How much charge puts ArH¹⁸⁺'s 1sσ level at −200?

An electron in ℝ³ has H = −½Δ − λ(18/r_A + 1/r_B) in atomic units, with A and B fixed 0.1 apart. 1sσ is the lowest level with axial angular momentum 0. We enclose the coupling λ at which its energy is −200.

Bounds are rounded outwards (lower ones down, upper ones up), and the denominator ⟨P·WP⟩ is rounded down. Gaps come from the printed bounds.

Put ξ = (r_A+r_B)/0.1, η = (r_B−r_A)/0.1 and ψ = e^(−ξ)P(ξ,η). Times 2r_Ar_B, the equation becomes LP = λWP, with W = 1.9ξ + 1.7η ≥ 0.2 and
LP = −(ξ²−1)(P_ξξ − 2P_ξ) − 2ξ(P_ξ − P) − (1−η²)(P_ηη − P) + 2ηP_η.
L is symmetric for the weight e^(−2ξ), under which ξ and η are independent, with ⟨ξ⟩ = 3/2, ⟨ξ²⟩ = 5/2, ⟨η²⟩ = 1/3, ⟨η⁴⟩ = 1/5, ⟨η⁶⟩ = 1/7, ⟨η⁸⟩ = 1/9 and ⟨η¹⁰⟩ = 1/11.

λ is the lowest eigenvalue of this problem, and Temple's bound needs a floor ρ under the second. The values of 1/λ are the eigenvalues of the attraction relative to −½Δ + 200. For one charge Z they are (1/20)Z times 1 (once), 1/2, 1/3, …, from hydrogen's levels at m = 0. By Weyl's inequality, the sum's second is at most A's second plus B's first. So 1/λ₂ ≤ (9/10)(1/2) + (1/20)(1), and ρ = 2 will do. Adding the two top ones already gives λ ≥ 20/19.

L acts as
L(1) = 1 + 2ξ − η²,
L(η) = 3η + 2ξη − η³,
L(η²) = −2 + 7η² + 2ξη² − η⁴,
L(η³) = −6η + 13η³ + 2ξη³ − η⁵,
so P = 14 + 13η + 7η² + 2η³ has LP = 28ξ + 27η + 26ξη + 35η² + 14ξη² + 13η³ + 4ξη³ − 7η⁴ − 2η⁵ and WP = 26.6ξ + 23.8η + 24.7ξη + 22.1η² + 13.3ξη² + 11.9η³ + 3.8ξη³ + 3.4η⁴.
Then ⟨P·LP⟩/⟨P·WP⟩ ≈ 1362.203/1258.535, the mean, is between 1.08237 and 1.08238, so λ ≤ 1.08238. The residual f = LP − 1.08WP is
−0.728ξ + 1.296η − 0.676ξη + 11.132η² − 0.364ξη² + 0.148η³ − 0.104ξη³ − 10.672η⁴ − 2η⁵.
Averaged over η, f² is about 3.693 − 3.056ξ + 0.9151ξ², and its exact coefficients give ⟨f²⟩ ≤ 1.40. The variance is at most ⟨f²/W⟩/⟨P·WP⟩, and W ≥ 0.2 puts that under 1.40/(0.2×1258.535) ≤ 0.00557. Temple's bound, mean − variance/(ρ − mean), is λ ≥ 1.08237 − 0.00557/(2 − 1.08238) ≥ 1.0762.

Goerisch's device recovers what W ≥ 0.2 wastes: for any polynomial w, ⟨f²/W⟩ ≤ 2⟨fw⟩ − ⟨Ww²⟩ + ⟨(f−Ww)²⟩/0.2. From 7.00 at w = 0, the best w of degrees (0,1) in ξ and η gives 6.84 (λ ≥ 1.07644), (1,2) gives 5.31 (λ ≥ 1.07777), (1,4) gives 1.26 (λ ≥ 1.08127), (2,6) gives 0.900 (λ ≥ 1.08159) and (4,8) gives 0.776 (λ ≥ 1.08169).

At w = 0, dropping any term but the 14 from 14 + 13η + 7η² + 2η³ leaves only λ ≤ 1.26 without 13η, [0.12, 1.11] without 7η² and [0.98, 1.09] without 2η³.

Lehmann's method maximizes Temple's bound over all P of given degrees in ξ and η, still with ρ = 2. The small w has the same degrees as P, and the large w, which the gap refers to, one more in ξ and two more in η. Each row raises whichever degree turns out to help more.
degrees | λ ≥ (small w) | λ ≥ (large w) | λ ≤ | gap/λ | time
(0,0) | none | 0.662 | 1.287 | 58% | 1 ms
(0,1) | 0.759 | 1.049 | 1.104 | 5.1% | 2 ms
(0,2) | 1.0537 | 1.0780 | 1.0834 | 0.50% | 3 ms
(0,3) | 1.07966 | 1.08184 | 1.08230 | 0.043% | 4 ms
(0,4) | 1.08117 | 1.08210 | 1.08227 | 0.016% | 5 ms
(1,4) | 1.082113 | 1.082205 | 1.082232 | 0.0025% | 20 ms
(2,4) | 1.0821972 | 1.0822211 | 1.0822301 | 0.00083% | 40 ms
(2,5) | 1.0822151 | 1.0822261 | 1.0822297 | 0.00033% | 60 ms
(3,5) | 1.08222671 | 1.08222874 | 1.08222951 | 7.1×10⁻⁵% | 0.1 s

By scaling, charges 18 and 1 at the distance 0.1λ have the energy (−200)/λ². By the virial theorem, distance times energy falls as they part, so ArH¹⁸⁺ at 0.1 has 1sσ above (−200)/1.082228 ≥ −184.9.